Certified correlations of a spin-½ Heisenberg strip with six sites, one square and one pendant spin per cell

Each cell n ∈ ℤ has spins aₙ, bₙ, cₙ, dₙ, fₙ and gₙ of length ½ (ħ = 1), and

H = Σₙ [aₙ·bₙ + aₙ·cₙ + bₙ·dₙ + cₙ·dₙ + dₙ·fₙ + dₙ·gₙ + gₙ·bₙ₊₁].

Bound the mean of O = bₙ·dₙ, averaged over n, in every ground state, and then other correlations.

Bounds, including those on probabilities, are rounded outwards (lower ones down, upper ones up). Widths and probabilities come from the printed bounds.

The spectrum of O runs from −0.75 to 0.25. A matrix-product state of bond dimension χ = 48 has energy at most U = −2.7923 per cell. A ground state of H is a trial state for H + tΣₙO, so if that operator's energy is at least L(t), then t⟨O⟩ ≥ L(t) − U.

For t = 1, that operator is the sum of the translates of

K = a₂·b₂ + a₂·c₂ + 2 b₂·d₂ + c₂·d₂ + d₂·f₂ + d₂·g₂ + g₁·b₂.

The sectors of K begin at −3.233 for total spin ½, −2.836 for 3/2, −1.537 for 5/2 and 2 for 7/2. So ⟨O⟩ ≥ (−3.233 + 2.7923)/1 ≥ −0.441.

For t = −0.5, take

K = a₂·b₂ + a₂·c₂ + 0.5 b₂·d₂ + c₂·d₂ + d₂·f₂ + 0.4 d₁·g₁ + 0.6 d₂·g₂ + g₁·b₂.

The cluster also holds f₁, which this operator leaves free but the sectors count. The lowest sectors of K begin at −2.717 for total spin ½, −2.717 for 3/2 and −2.092 for 5/2. So ⟨O⟩ ≤ (−2.717 + 2.7923)/(−0.5) ≤ −0.150.

Averaged over translations, any state's density matrix on the consecutive sites a₁, b₁, c₁, d₁, f₁, g₁, a₂, b₂, c₂, d₂, f₂ (written a₁…f₂) has equal marginals on its first and last five spins. Minimizing the energy over all such matrices, at round values of t picked with hindsight from the optimization below, gives:

t | L(t) | ⟨O⟩
−1 | −2.623 | ≤ −0.169
−0.5 | −2.695 | ≤ −0.194
−0.2 | −2.7610 | ≤ −0.156
0.2 | −2.8768 | ≥ −0.423
0.5 | −2.983 | ≥ −0.382
1 | −3.196 | ≥ −0.404

With t optimized for each side, and shown rounded, the interval closes as follows. Each row rests on separate certificates, which are not printed. Widths are fractions of the operator's spectral range.

best cluster tried of each length, by L(0) | L(0) | best t (lower, upper) | ⟨O⟩ | width | time
g₁…g₂ | −2.892 | 1.1, −1.06 | −0.440 to −0.060 | 38% | 0.4 s
f₁…g₂ | −2.853 | 0.89, −0.84 | −0.423 to −0.140 | 28% | 0.1 s
d₁…g₂ | −2.822 | 0.585, −0.543 | −0.389 to −0.183 | 21% | 0.2 s
d₁…a₃ | −2.817 | 0.538, −0.50 | −0.383 to −0.192 | 19% | 0.8 s
a₁…f₂ | −2.816 | 0.49, −0.48 | −0.382 to −0.196 | 19% | 3 s

Without any U, a₁…f₂ allows −0.75 to 0.25; with U = −1.74999 (χ = 1), −0.743 to 0.25; with U = −2.507 (χ = 2), −0.597 to 0.054; with U = −2.74 (χ = 4), −0.456 to −0.119.

The same method bounds other means. The last two columns, from the density matrix that gives L(0) and from the trial state, are uncertified.

operator | spectral range | proved on a₁…f₂ | width | at L(0) | trial state
aₙ·bₙ | 1 | −0.447 to −0.234 | 21% | −0.343 | −0.337
aₙ·cₙ | 1 | −0.658 to −0.490 | 17% | −0.583 | −0.585
bₙ·dₙ | 1 | −0.382 to −0.196 | 19% | −0.290 | −0.276
cₙ·dₙ | 1 | −0.405 to −0.207 | 20% | −0.307 | −0.303
dₙ·fₙ | 1 | −0.590 to −0.370 | 22% | −0.491 | −0.510
dₙ·gₙ | 1 | −0.399 to −0.181 | 22% | −0.294 | −0.265
gₙ·bₙ₊₁ | 1 | −0.595 to −0.407 | 19% | −0.507 | −0.515
bₙ·cₙ | 1 | 0.168 to 0.244 | 7.6% | 0.217 | 0.214
fₙ·gₙ | 1 | 0.124 to 0.242 | 12% | 0.209 | 0.190

These averages over n have consequences. The spins aₙ and cₙ are entangled for at least some n, as −0.49 < −0.25, the limit for separable states, and form a singlet with mean probability 74.0 to 90.8%. The spins dₙ and fₙ are entangled for at least some n, as −0.37 < −0.25, and form a singlet with mean probability 62.0 to 84.0%. The spins gₙ and bₙ₊₁ are entangled for at least some n, as −0.407 < −0.25, and form a singlet with mean probability 65.7 to 84.5%.